Density-matrix conditions for a C₁₀H₁₀ cation with one square in the extended Hubbard model

The neutral parent is C₁₀H₁₀, with the SMILES [CH2]C(=C)C=CC1=C([CH2])C=C1. Its 10 carbons, numbered in that order, have one π orbital each, and the 10 bonds are 1–2–3, 4–5–6–7–8, 9–10, 2–4, 6–10 and 7–9. The Hamiltonian is H = −t Σ hᵢⱼ + U Σ nᵢ↑nᵢ↓ + V Σ (nᵢ − 1)(nⱼ − 1), where hᵢⱼ = Σσ (c†ᵢσ cⱼσ + h.c.) hops along a bond. Here t = 1, U = 4 and V = 1.5 on the bonds, so energies are in units of t.

We bound E₀, the lowest energy of this finite lattice model with nine π electrons and any spin, by minimizing ⟨H⟩ under conditions that every two-electron density matrix obeys. The dual solutions are verified in interval arithmetic.

Bounds are rounded outwards (lower ones down, upper ones up, after a tiny safety margin that can shift even round values). Gaps, gains and their percentages come from the printed numbers.

The Hückel levels are ±2.294, ±1.828, ±1, ±0.631 and 0 (twice), so nine free electrons leave an open shell, with one in the two orbitals at 0. The best determinant found gives E₀ ≤ −7.118 and a Lanczos vector of spin 1/2 over 52,920 determinants gives E₀ ≤ −8.061, a correlation energy of 0.943.

Averaged over spin rotations and the symmetry (1↔3), the one- and two-electron density matrices have 1883 distinct entries, which fix ⟨H⟩ and are tied by ⟨Σnᵢ⟩ = 9 and ⟨c†c(Σnᵢ − 9)⟩ = 0. Condition D asks for ⟨A†A⟩ ≥ 0 for every combination A of products cc, which gives blocks of 55 singlet and 45 triplet pairs. Alone, it lets all 36 electron pairs take the ground state of two electrons with the one-body terms divided by 8, after the products of charges are expanded. That energy is at least −1.4565 for a singlet and −1.4565 for a triplet, so E₀ ≥ 15 + 36×(−1.4565) = −37.4340. This puts 4.73 electrons in one orbital.

Q does the same for c†c†, and G for c†c less a constant, with 100 charge and 100 spin operators. T1 and T2 ask for ⟨A†A + AA†⟩ ≥ 0 with A made of ccc or of c†cc, in which three-electron terms cancel. Here their terms lie on at most two atoms or on one of the 13 connected triples. Symmetry splits the blocks further.

conditions | largest block | seconds | E₀ ≥ | gap/correlation energy
DQ | 46 | 5.4 | −14.435 | 676%
DG | 82 | 10 | −8.613 | 59%
DQG | 82 | 12 | −8.581 | 55%
DQG + T1 | 96 | 16 | −8.446 | 41%
DQG + T2 terms within a bond | 82 | 13 | −8.581 | 55%
DQG + T2 terms on any two atoms | 228 | 20 | −8.521 | 49%
DQG + T1 + T2 | 297 | 35 | −8.351 | 31%

The optima found violate the missing conditions by these lowest eigenvalues, for A with a unit vector of coefficients over distinct products of spin orbitals.

optimum | Q (singlet, triplet) | G (charge, spin) | T1 (spin ½, 3/2) | T2 (spin ½, 3/2)
D | −3.5, −3.5 | −16, −17 | −3.5, −1.3 | −12, −12
DQ | imposed | −1.8, −0.53 | −0.46, −0.20 | −1.7, −0.63
DG | −0.045, −0.014 | imposed | −0.040, −0.030 | −0.044, −0.022
DQG | imposed | imposed | −0.035, −0.024 | −0.036, −0.020
DQG + T1 | imposed | imposed | imposed | −0.026, −0.013

A most violated T2 operator at the DQG optimum has 2%, 79% and 19% of its weight on one, two and three atoms. Of the 0.230 that T1 and T2 gain together, T1 alone brings 59% and T2 within bonds 0%. Taking one block out of DQG lowers its unrounded bound by 5.796 for G's charge block, 0.196 for D's singlets, 0.191 for G's spin block, 0.026 for D's triplets, 0.024 for Q's singlets and 0.004 for Q's triplets. Some of the uncertified optimal moments compare with the symmetry-averaged trial state's as follows.

moment | DQ | DQG | all five | trial state
⟨n₁⟩ | 0.658 | 0.882 | 0.890 | 0.919
⟨n₂⟩ | 1.068 | 0.966 | 0.993 | 1.021
⟨n₄⟩ | 0.849 | 0.833 | 0.804 | 0.721
⟨n₅⟩ | 0.938 | 0.952 | 0.972 | 1.028
⟨n₆⟩ | 0.991 | 0.810 | 0.772 | 0.639
⟨n₁↑n₁↓⟩ | 0.005 | 0.035 | 0.043 | 0.052
⟨n₂↑n₂↓⟩ | 0.170 | 0.161 | 0.181 | 0.194
⟨n₄↑n₄↓⟩ | 0.018 | 0.066 | 0.081 | 0.072
⟨n₅↑n₅↓⟩ | 0.019 | 0.138 | 0.165 | 0.207
⟨n₆↑n₆↓⟩ | 0.039 | 0.078 | 0.094 | 0.068
⟨h₁₂⟩ | 0.834 | 1.095 | 1.077 | 1.095
⟨h₂₄⟩ | 0.531 | 0.803 | 0.883 | 0.826
⟨h₄₅⟩ | 0.354 | 1.231 | 1.258 | 1.338
⟨h₅₆⟩ | 0.248 | 1.067 | 1.102 | 1.115
⟨h₆₇⟩ | 0.265 | 0.620 | 0.625 | 0.601
⟨S₁·S₂⟩ | −0.138 | −0.285 | −0.260 | −0.259
⟨S₂·S₄⟩ | −0.104 | −0.152 | −0.141 | −0.102
⟨S₄·S₅⟩ | −0.047 | −0.309 | −0.278 | −0.265
⟨S₅·S₆⟩ | −0.046 | −0.239 | −0.210 | −0.164
natural occupation 4 | 1.043 | 1.640 | 1.653 | 1.817
natural occupation 5 | 0.964 | 0.858 | 0.895 | 1.000
natural occupation 6 | 0.826 | 0.477 | 0.387 | 0.166

As the electron number N varies, the first three rungs give these lower bounds.

N | best determinant | trial spin | E₀ ≤ | DQ | DG | DQG | last gap/correlation energy
8 | −7.779 | 0 | −8.754 | −13.538 | −9.245 | −9.206 | 46%
9 | −7.118 | 1/2 | −8.061 | −14.435 | −8.613 | −8.581 | 55%
10 | −6.046 | 1 | −6.813 | −15.001 | −7.185 | −7.160 | 45%
11 | −3.118 | 1/2 | −4.061 | −10.435 | −4.815 | −4.581 | 55%
12 | 0.221 | 0 | −0.754 | −5.538 | −1.651 | −1.206 | 46%